Ground state of a quantum graph with two independent loops and one Dirichlet end

The wires are AC, BE of length 1; AD, BD, DE of length 2; AB, EO of length 4. On each, the Hamiltonian is −d²/dx². At an end marked O, ψ = 0. At the vertices A to E, ψ is continuous and its outgoing slopes add up to zero. Bound the lowest level λ₁.

Bounds are rounded outwards (lower ones down, upper ones up), and the tabulated energies are rounded up. Gaps come from the printed bounds.

The total length is 16, and cutting AC or EO would isolate a part from O, so rearrangement onto an interval with one free end gives λ₁ ≥ π²/1024 ≥ 0.00963.

The torsion function w solves −w″ = 1. Its vertex values, named after the vertices, obey Σ(own − neighbour's)/ℓ = Σℓ/2, summed over a vertex's wires, of lengths ℓ:

7A − B − 4C − 2D = 14
−A + 7B − 2D − 4E = 14
−2A + 2C = 1
−A − B + 3D − E = 6
−4B − 2D + 7E = 14

So (A, B, C, D, E) = (1243, 1121, 1252, 1160, 1008)/18.

wire | ℓ | w, with x from the first end | maximum | ∫w | ∫w²
AB | 4 | 1243/18 + 11x/36 − x²/2 | 69.10 at x = 11/36 | 268 | 17972.7
AC | 1 | 1243/18 + x − x²/2 | 626/9 at C | 1249/18 | 4814.8
AD | 2 | 1243/18 − 47x/36 − x²/2 | 1243/18 at A | 805/6 | 9003.9
BD | 2 | 1121/18 + 25x/12 − x²/2 | 580/9 at D | 2293/18 | 8114.8
BE | 1 | 1121/18 − 52x/9 − x²/2 | 1121/18 at B | 533/9 | 3510.6
DE | 2 | 580/9 − 29x/9 − x²/2 | 580/9 at D | 1090/9 | 7345.9
EO | 4 | 56 − 12x − x²/2 | 56 at E | 352/3 | 4488.5

For a positive function, the least value of −w″/w is a lower bound (Barta), so λ₁ ≥ 1/max w ≥ 0.01437. As a trial state, w gives λ₁ ≤ ∫w/∫w² ≈ 896.6/55251, at most 0.01623.

A bound on λ₂ comes from the trace of the Green function. Between vertices it is the inverse R of the conductance matrix, and 9R has the lower triangle

A: 55
B: 41 43
C: 55 41 64
D: 44 40 44 46
E: 36 36 36 36 36

Setting ψ = 0 at all vertices lowers no level, and reduces Σ1/λₙ by T = Σℓ(Rᵤᵤ + Rᵤᵥ + Rᵥᵥ)/3 = (556 + 174 + 290 + 258 + 115 + 236 + 144)/27 = 197/3. It leaves the lowest levels π²/16 and π²/16. So 1/λ₁ ≤ T + 16/π², or λ₁ ≥ 0.01486, and 1/λ₂ ≤ T + 32/π² − 1/0.01623, or λ₂ ≥ 0.137.

The energy of w is 896.6/55251 ≈ 0.016228, and its variance is 16/55251 − 0.016228² ≈ 2.624×10⁻⁵. Temple's bound is 0.016228 − 2.624×10⁻⁵/(0.137 − 0.016228), so λ₁ ≥ 0.016010, above Barta's 0.01437. Each further step solves −v″ = w and replaces w by v. The table gives its energy and variance, and Temple's bound both with λ₂ ≥ 0.137 and with λ₂ ≥ 0.305, which an exact count of levels proves.

step | upper | variance | lower, with 0.137 | with 0.305 | smaller gap/upper | time so far
1 | 0.016228 | 2.624×10⁻⁵ | 0.016010 | 0.016137 | 0.56% | <1 ms
2 | 0.0161858251 | 2.68×10⁻⁸ | 0.016185603 | 0.016185732 | 0.00058% | 1 ms
3 | 0.0161857438 | 6.2×10⁻¹¹ | 0.0161857432 | 0.0161857435 | 1.9×10⁻⁶% | 2 ms